Two qubits with XX coupling, and one mode with tilted coupling

With Pauli matrices X, Y, Z and an untruncated oscillator a, in units of a's quantum,
H = 0.5Z₁ + Z₂ + X₁X₂ + a†a + (0.6(X₁ + X₂) + 0.3(Z₁ + Z₂))(a + a†).
Bound the ground energy E from below, by sums of squares and by constraints on the ground state's moments.

Bounds are rounded outwards (lower ones down, upper ones up). Gaps and percentages come from the printed numbers, unless stated otherwise.

H is real. A Ritz state with up to 16 quanta gives E ≤ −2.46987986, which is S ≈ 0.667 below the uncoupled level at −1.803. Dropping the square A†A with A = 0.6(X₁ + X₂) + 0.3(Z₁ + Z₂) + a leaves −0.9 + 0.5Z₁ + Z₂ + 0.28X₁X₂ − 0.36(X₁Z₂ + Z₁X₂) − 0.18Z₁Z₂, so E ≥ −2.7518, a gap of 0.42 S.

Any other squares A†A may be dropped too, if what remains acts on the qubits alone. Letting A combine a, a† and qubit operators of the same symmetry gives −2.4782, closing 97% of that gap. Further terms in A, the best pair first, with the runners-up in brackets:
X₂a and X₂a†: −2.47011, 99.9% closed (in their place, the pair with X₁X₂a would reach about −2.47031 and that with X₁a −2.47060).

Pruned and rounded, such a certificate is H = R + Σ Qᵢⱼvᵢ†vⱼ, with Q positive semidefinite and given by its lower triangle:
v = (X₁, iY₁, Z₁, X₂, iY₂, Z₂, X₁X₂, iX₁Y₂, a, a†),
Q = [0.448; −0.253, 0.235; 0.133, 0.02, 0.151; 0.44, −0.231, 0.162, 0.459; −0.169, 0.111, −0.057, −0.201, 0.139; 0.16, −0.054, 0.067, 0.132, 0.011, 0.137; −0.099, 0.132, 0.035, −0.111, 0.106, 0.048, 0.133; 0.226, −0.178, 0.03, 0.238, −0.142, 0.017, −0.13, 0.176; 0.488, −0.109, 0.304, 0.48, −0.087, 0.313, 0.093, 0.107, 0.928; 0.112, −0.109, −0.004, 0.12, −0.087, −0.013, −0.093, 0.107, 0, 0.072].
Expanding reproduces H's terms with oscillators, here up to adjoints:
X₁a: 0.488 + 0.112 = 0.6
Z₁a: 0.304 − 0.004 = 0.3
X₂a: 0.48 + 0.12 = 0.6
Z₂a: 0.313 − 0.013 = 0.3
a†a: 0.928 + 0.072 = 1
iY₁a: 0.109 − 0.109 = 0
iY₂a: 0.087 − 0.087 = 0
X₁X₂a: 0.093 − 0.093 = 0
iX₁Y₂a: −0.107 + 0.107 = 0
What remains is R = −1.95 + 0.466X₁ − 0.006Z₁ + 0.176X₂ + 0.338Z₂ + 0.086X₁X₂ + 0.368X₁Z₂ − 0.162Y₁Y₂ − 0.06Z₁X₂ − 0.134Z₁Z₂, whose lowest eigenvalue gives E ≥ −2.512. This short version closes 85% of the first gap.

Allowing every A that is linear in the oscillator is the same as minimizing ⟨H⟩ over moments of degree 2 with all ⟨A†A⟩ ≥ 0, and gives −2.469970. An eigenstate also has ⟨[H, O]⟩ = 0, which that optimum violates. Of the most violated cases, these four gain most, with shares from unrounded bounds:
[H, Z₂a] = −0.3 − 0.6iY₂ − 0.6X₁Z₂ − 0.3Z₁Z₂ − Z₂a − 2iX₁Y₂a − 1.2i(Y₂a² + Y₂a†a) has the mean 0.0047. Imposed alone, it closes 12% of what is left.
[H, X₁Z₂a] = −0.3X₁ − 0.6Z₂ − 0.6iX₁Y₂ + 0.3iY₁Z₂ − 2iY₂a − X₁Z₂a + iY₁Z₂a − 1.2i(X₁Y₂a² + X₁Y₂a†a) + 0.6i(Y₁Z₂a² + Y₁Z₂a†a) has the mean −0.0050. Imposed alone, it closes 7.7% of what is left.
[H, Z₁Z₂a] = −0.3(Z₁ + Z₂) − 0.6i(Y₁Z₂ + Z₁Y₂) − Z₁Z₂a − 1.2i(Y₁Z₂a² + Y₁Z₂a†a + Z₁Y₂a² + Z₁Y₂a†a) has the mean 0.0022. Imposed alone, it closes 1.5% of what is left.
[H, Y₁Y₂a] = −0.3i(X₁Y₂ + Y₁X₂) + 0.6i(Y₁Z₂ + Z₁Y₂) − iX₁Y₂a − 2iY₁X₂a − Y₁Y₂a − 0.6i(X₁Y₂a² + X₁Y₂a†a + Y₁X₂a² + Y₁X₂a†a) + 1.2i(Y₁Z₂a² + Y₁Z₂a†a + Z₁Y₂a² + Z₁Y₂a†a) has the mean −0.0029. Imposed alone, it closes 1.2% of what is left.
A ground state has ⟨O†[H, O]⟩ ≥ 0 as well, since O cannot lower its energy. One case limits the fourth moment:
O = a²: ⟨1.2(X₁a†²a + X₂a†²a) + 0.6(Z₁a†²a + Z₂a†²a) + 2a†²a²⟩ ≤ 0.

In the table O runs over the products whose commutator fits the degree, and ⟨Oᵢ†[H, Oⱼ]⟩ is a positive matrix.
constraints | moments | lower bound | gap/S | time
degree 2: squares | 51 | −2.469970 | 1.4e-4 | 20 ms
and [H, O] | 51 | −2.469891 | 1.7e-5 | 20 ms
and O†[H, O] | 51 | −2.4698871 | 1.1e-5 | 40 ms
degree 4: squares alone | 125 | −2.469970 | 1.4e-4 | 60 ms
and O†[H, O] for O = a² | 125 | −2.469893 | 2.0e-5 | 50 ms
and [H, O] | 125 | −2.4698818 | 2.9e-6 | 60 ms
and O†[H, O] | 125 | −2.46988043* | 8.5e-7 | 0.2 s
*Proved, but the solver was too inaccurate to tell whether these constraints give more.
Squares of degree 4 alone gain nothing, as their quartic terms cannot cancel. The solver's residuals are bounded with the ground state's ‖aᵏψ‖ ≤ 1.8ᵏ, which follows from taking those powers for O. Maximizing ⟨H⟩ under the last row's constraints gives E ≤ −2.4698793 with no trial state.

With ⟨H⟩ held below the Ritz bound, the sixth row encloses these moments of the equal mixture of ground states:
moment | first row's optimum (uncertified) | proved
⟨Z₁⟩ | −0.813 | [−0.8133, −0.8132]
⟨Z₂⟩ | −0.897 | [−0.8974, −0.8973]
⟨X₁X₂⟩ | −0.030 | [−0.0301, −0.0300]
⟨X₁a⟩ | −0.564 | [−0.5650, −0.5648]
⟨Z₁a⟩ | −0.784 | [−0.7843, −0.7842]
⟨X₂a⟩ | −0.393 | [−0.3925, −0.3924]
⟨Z₂a⟩ | −0.879 | [−0.8794, −0.8793]
⟨a²⟩ | 1.074 | [1.0734, 1.0735]
⟨a†a⟩ | 1.011 | [1.0110, 1.0112]